The Hartree–Fock weight in GaCl, from energy moments

GaCl has a bond of 2.24 Å, with z pointing from Ga to Cl. Ĥ is the Coulomb Hamiltonian of 10 electrons (38 more are frozen) in 8 orbitals: 10σ² 11σ² 5π⁴ 12σ² of Hartree–Fock (RHF) in cc-pVTZ, and the span of their 3 most occupied MP2 natural virtuals. Its rounded integrals define a finite-basis problem, not the continuum one. Energies are in mEh, with totals counted from E(RHF) = −2382.880 Eh. The Fock levels are 10σ −1042 (90% on Cl), 11σ −538 (59% on Cl), 5π −441 (96% on Cl), 12σ −353 (74% on Ga), 6π 323 and 13σ 432. Percentages are uncertified weights of orbitals on atoms and, below, of vectors in excitations i → a of the RHF determinant (only the largest are listed).

ψ is the lowest of 328 ¹A₁ states (in C₂v), with energy E₀. Bound w = |⟨Φ|ψ⟩|², for the RHF determinant Φ, from its Lanczos coefficients a_k (diagonal) and b_k, which encode its energy moments, and a sharp floor under the second level. Bounds are rounded outwards. Widths are taken from the printed bounds; other table entries, intermediate steps and diagnostics use unrounded values.

As exceptions, (V/D)², the share of the variance and the share of the slack come from the printed numbers.

The second ¹A₁ level (97% 5π → 6π), rounded down, is β = 404. A verified Cholesky factorization of Ĥ − β plus a rank-one term proves that only ψ lies below it (this step needs the whole matrix, and is not timed below). So w is Φ's whole weight below 404. These are the heaviest excitations in ψ, each with the norm V and mean energy D of its part of ĤΦ, and the first-order weight (V/D)² (all uncertified):
excitation | coupling V | energy D | (V/D)² | weight in ψ
5π² → 6π² | 125 | 1192 | 0.011 | 0.0081
11σ 5π → 6π 13σ | 140 | 1348 | 0.011 | 0.0077
5π 12σ → 6π 13σ | 88 | 1130 | 0.0061 | 0.0041
11σ² → 6π² | 71 | 1178 | 0.0036 | 0.0029
11σ² → 13σ² | 80 | 1320 | 0.0037 | 0.0024

Their V² make up 83% of the variance, b₁² = 255.64². With a₁ = 0, Cantelli's inequality gives w ≥ 404²/(404² + 255.64²) ≈ 0.714. Next, a₂ = 1562.04, so the Ritz values are 781.02 ∓ √(781.02² + 255.64²) = −40.77 and 1602.81. As E₀ is below the first, averaging (Ĥ − 1602.81)² in Φ gives w ≤ (255.64² + 1602.81²)/1643.58² ≈ 0.976 (Gauss). For the other side, the pivots of the Lanczos matrix minus β start from d₁ = −404, with d₂ = 1562.04 − 404 + 255.64²/404 = 1319.8. Closing the chain with a* = β + b₂²/d₂ = 404 + 532.95²/1319.8 = 619.2 makes β an eigenvalue, with the levels −54.7, 404 and 1831.9 (Gauss–Radau) and the lowest eigenvector (1, −0.2139, 0.1691). No spectrum with these moments has less weight below β (Chebyshev–Markov–Stieltjes), so w ≥ 1/(1 + 0.2139² + 0.1691²) ≈ 0.930.

Repeating this for 8 steps (0.7 ms to find a_k and b_k), the lowest levels also enclose E₀ (Lehmann, Ritz). The last column uses the uncertified w = 0.96946:
k | a_k | b_k | d_k | a* | E₀ ≥ | E₀ ≤ | w ≥ | w ≤ | width/(1 − w)
1 | 0 | 256 | −404 | 242 | −161.8 | 0 | 0.714 | 1 | 9.4
2 | 1562 | 533 | 1320 | 619 | −54.7 | −40.7 | 0.930 | 0.976 | 1.5
3 | 2683 | 888 | 2064 | 786 | −45.2 | −43.5 | 0.9641 | 0.9708 | 0.22
4 | 3010 | 1343 | 2224 | 1215 | −44.18 | −43.83 | 0.9684 | 0.9701 | 0.056
5 | 2803 | 1391 | 1588 | 1623 | −44.04 | −43.92 | 0.96911 | 0.96973 | 0.020
6 | 3203 | 1254 | 1580 | 1399 | −43.992 | −43.962 | 0.96935 | 0.96957 | 0.0072
7 | 2778 | 1257 | 1379 | 1549 | −43.9822 | −43.9730 | 0.969429 | 0.969504 | 0.0025
8 | 2639 | 1195 | 1090 | 1714 | −43.9800 | −43.9770 | 0.969447 | 0.969475 | 0.00092

At k = 3, 80% of the slack is in the lower bound, whose spectrum puts 0.0099 at 404. The true second level has no weight, and the heaviest excited levels have 0.0026 at 1149 (26% 11σ² → 6π²), 0.0030 at 1221 (30% 11σ² → 13σ²) and 0.016 at 1424 (36% 11σ 5π → 6π 13σ), uncertified. Lowering β to 180 or 46 would leave w ≥ 0.950 or 0.873. Knowing E₀ = −43.98 would give Eckart's w ≥ 404/447.98 ≈ 0.901, and Gordon's w ≤ 1/(1 + (43.98/255.64)²) ≈ 0.972, and then [0.9644, 0.9699] at k = 2, [0.96889, 0.96961] at k = 3 and [0.96932, 0.96951] at k = 4.

Varying Ga–Cl, with new orbitals each time:
Ga–Cl | b₁ | a₂ | b₂ | β | w ≥ (Cantelli) | w at k = 2 | w later | heaviest excitation
1.90 Å | 263 | 1637 | 519 | 410 | 0.708 | [0.935, 0.977] | [0.9692, 0.9711] at k = 4 | 0.86% 5π² → 6π²
2.24 Å | 256 | 1562 | 533 | 404 | 0.714 | [0.930, 0.976] | [0.9684, 0.9701] at k = 4 | 0.81% 5π² → 6π²
2.60 Å | 245 | 1493 | 542 | 393 | 0.720 | [0.927, 0.976] | [0.9673, 0.9694] at k = 4 | 0.76% 5π² → 6π²
3.00 Å | 239 | 1496 | 549 | 347 | 0.678 | [0.919, 0.977] | [0.9664, 0.9699] at k = 4 | 0.91% 5π 12σ → 13σ 6π
3.60 Å | 246 | 1649 | 559 | 307 | 0.608 | [0.916, 0.980] | [0.9687, 0.9712] at k = 5 | 0.80% 12σ² → 13σ²